The ground-state spin of Cu₁₀Ni₂ as an elongated pentagonal bipyramid

Sites 1…10 are Cu²⁺ (s = 1/2); sites 11, 12 are Ni²⁺ (s = 1). H = Σ J Sᵢ·Sⱼ over 25 bonds (model values, cm⁻¹):
J = 100 on 1–2, 1–5, 2–3, 3–4, 4–5, 6–7, 6–10, 7–8, 8–9, 9–10
J = 60 on 1–11, 2–11, 3–11, 4–11, 5–11, 6–12, 7–12, 8–12, 9–12, 10–12
J = −20 on 1–6, 2–7, 3–8, 4–9, 5–10
Without diagonalizing, which total spin from 0 to 7 has the least energy E(S)? M is the total Sᶻ.

Bounds are rounded outwards (lower ones down, upper ones up). Differences and the percentage come from the printed bounds.

Lieb–Mattis fails on the loop 1–2–11–1, with its 3 antiferromagnetic bonds. A best collinear state turns 2, 3, 5, 7, 8, 10 down and frustrates 1–11, 2–3, 4–11, 6–12, 7–8, 9–12, for an energy −575 + 2×170 = −235 and |M| = 1.

S(A) sums the spins on the sites A, and a ⊗ b → c gives the sizes of two spins and of their sum. In a coupled state Sᵢ acts as gᵢS(A) (projection theorem), with g = 1 at first. Joining A to B adds the energy K times the product S(A)·S(B), where K = Σ J gᵢgⱼ over the bonds between them:
  Align S(1,3) to 1: g = 1/2.
  Align S(7,10) to 1: g = 1/2.
  S₄ with S₅, 1/2 ⊗ 1/2 → 0: product (0 − 0.75 − 0.75)/2 = −0.75, K = 100, energy −75.
  S(1,3) with S₂, 1 ⊗ 1/2 → 1/2: product (0.75 − 2 − 0.75)/2 = −1, K = 2×100×(1/2) = 100, energy −100; g scales by (2 − 1)/0.75 = 4/3 and −1/3.
  S(1,2,3) with S₁₁, 1/2 ⊗ 1 → 1/2: product (0.75 − 0.75 − 2)/2 = −1, K = 2×60×(2/3) + 60×(−1/3) = 60, energy −60; g scales by (0.75 − 1)/0.75 = −1/3 and 4/3.
  S₈ with S₉, 1/2 ⊗ 1/2 → 0: product (0 − 0.75 − 0.75)/2 = −0.75, K = 100, energy −75.
  S₆ with S(7,10), 1/2 ⊗ 1 → 1/2: product (0.75 − 0.75 − 2)/2 = −1, K = 2×100×(1/2) = 100, energy −100; g scales by (0.75 − 1)/0.75 = −1/3 and 4/3.
  S(1,2,3,11) with S₁₂, 1/2 ⊗ 1 → 1/2: product (0.75 − 0.75 − 2)/2 = −1, K = 0, energy 0; g scales by (0.75 − 1)/0.75 = −1/3 and 4/3.
  S(1,2,3,11,12) with S(6,7,10), 1/2 ⊗ 1/2 → 0: product (0 − 0.75 − 0.75)/2 = −0.75, K = −20×(−1/3)×(2/27) − 20×(−1/27)×(2/3) + 60×(−1/3)×(4/3) + 2×60×(2/3)×(4/3) = 6560/81, energy −1640/27.
So min E ≤ −2×75 − 2×100 − 60 − 1640/27 = −12710/27, with S = 0. A matrix-product state certifies E(1) ≤ −497.92. Any sector with a lower bound above that is out.

Split H − (700/3)M into solvable pieces and their symmetry images, whose minima add up to a lower bound. M′ is a piece's own M:
  70 S₁·S₂ − 70M′ is least at 1/2 ⊗ 1/2 → 0: 70×(−3/4) − 70×0 = −105/2; likewise S₁·S₅, S₂·S₃, S₃·S₄, S₄·S₅, S₆·S₇, S₆·S₁₀, S₇·S₈, S₈·S₉ and S₉·S₁₀
  −20 S₁·S₆ is least at 1/2 ⊗ 1/2 → 1: 20×(−1/4) = −5; likewise S₂·S₇, S₃·S₈, S₄·S₉ and S₅·S₁₀
  15 S(1,2,11)² − (140/3)M′ is least at spin 1: 15×2 − (140/3)×1 = −50/3 [10 images]
Bonds in several pieces get their full J: 70 + 30 = 100 on 1–2; 2×30 = 60 on 1–11 (and bonds equivalent by symmetry). The pieces' fields total 2×70 + 2×140/3 = 700/3 on 1…10; 5×140/3 = 700/3 on 11, 12. Subtract the squares' s(s+1) terms, 525. The sum is −10×105/2 − 5×5 − 10×50/3 − 525 = −3725/3, so at M = S, E(S) ≥ −3725/3 + (700/3)S. That reaches −497.92 at S ≈ 3.19, and excludes S ≥ 4.

A moment bound minimizes ⟨H⟩ requiring only ⟨O†O⟩ ≥ 0 for spin polynomials O of a given degree (at degree 3, scalars and vectors on connected sites), and that S² acts as S(S+1) in the moments used. Optimality adds two facts about a sector's lowest state: ⟨[H, Sᵢ·Sⱼ×Sₖ]⟩ = 0, and ⟨[O, [H, O]]⟩ ≥ 0 for O = Σ c Sᵢ·Sⱼ. Certified bounds on E(S) (costs are for S = 1), with a dash where one wasn't run:
S | multiplets | degree 1 (8 moments, <0.1 s) ≥ | degree 2 (117, 0.1 s) ≥ | + optimality (117, 0.2 s) ≥ | + degree 3 (696, 0.9 s) ≥ | trial ≤
0 | 207 | −777.05 | −523.06 | −522.45 | −499.52 | −497.84
1 | 497 | −765.59 | −508.67 | −506.57 | −499.36 | −497.92
2 | 526 | −711.32 | −439.44 | −437.59 | −424.70 | −416.10
3 | 364 | −620.52 | −333.67 | – | – | –
The spins not listed are already excluded.

Degree 1 removes none; degree 2 removes S = 2 and 3; optimality removes none; degree 3 removes none. E(1) is enclosed to 1.44 cm⁻¹ (0.29% of 497.92). The bounds don't decide between S = 0 and 1. The trial energy for S = 0 is 0.08 cm⁻¹ above that for 1, and E(0) is enclosed to 1.68.

Uncertified mean ⟨Sᶻᵢ⟩ at M = S = 1 in the last relaxation (trial state in brackets): −0.04 (−0.04) on {1…10}, 0.69 (0.69) on {11,12}. Over all sites they add up to M, apart from rounding.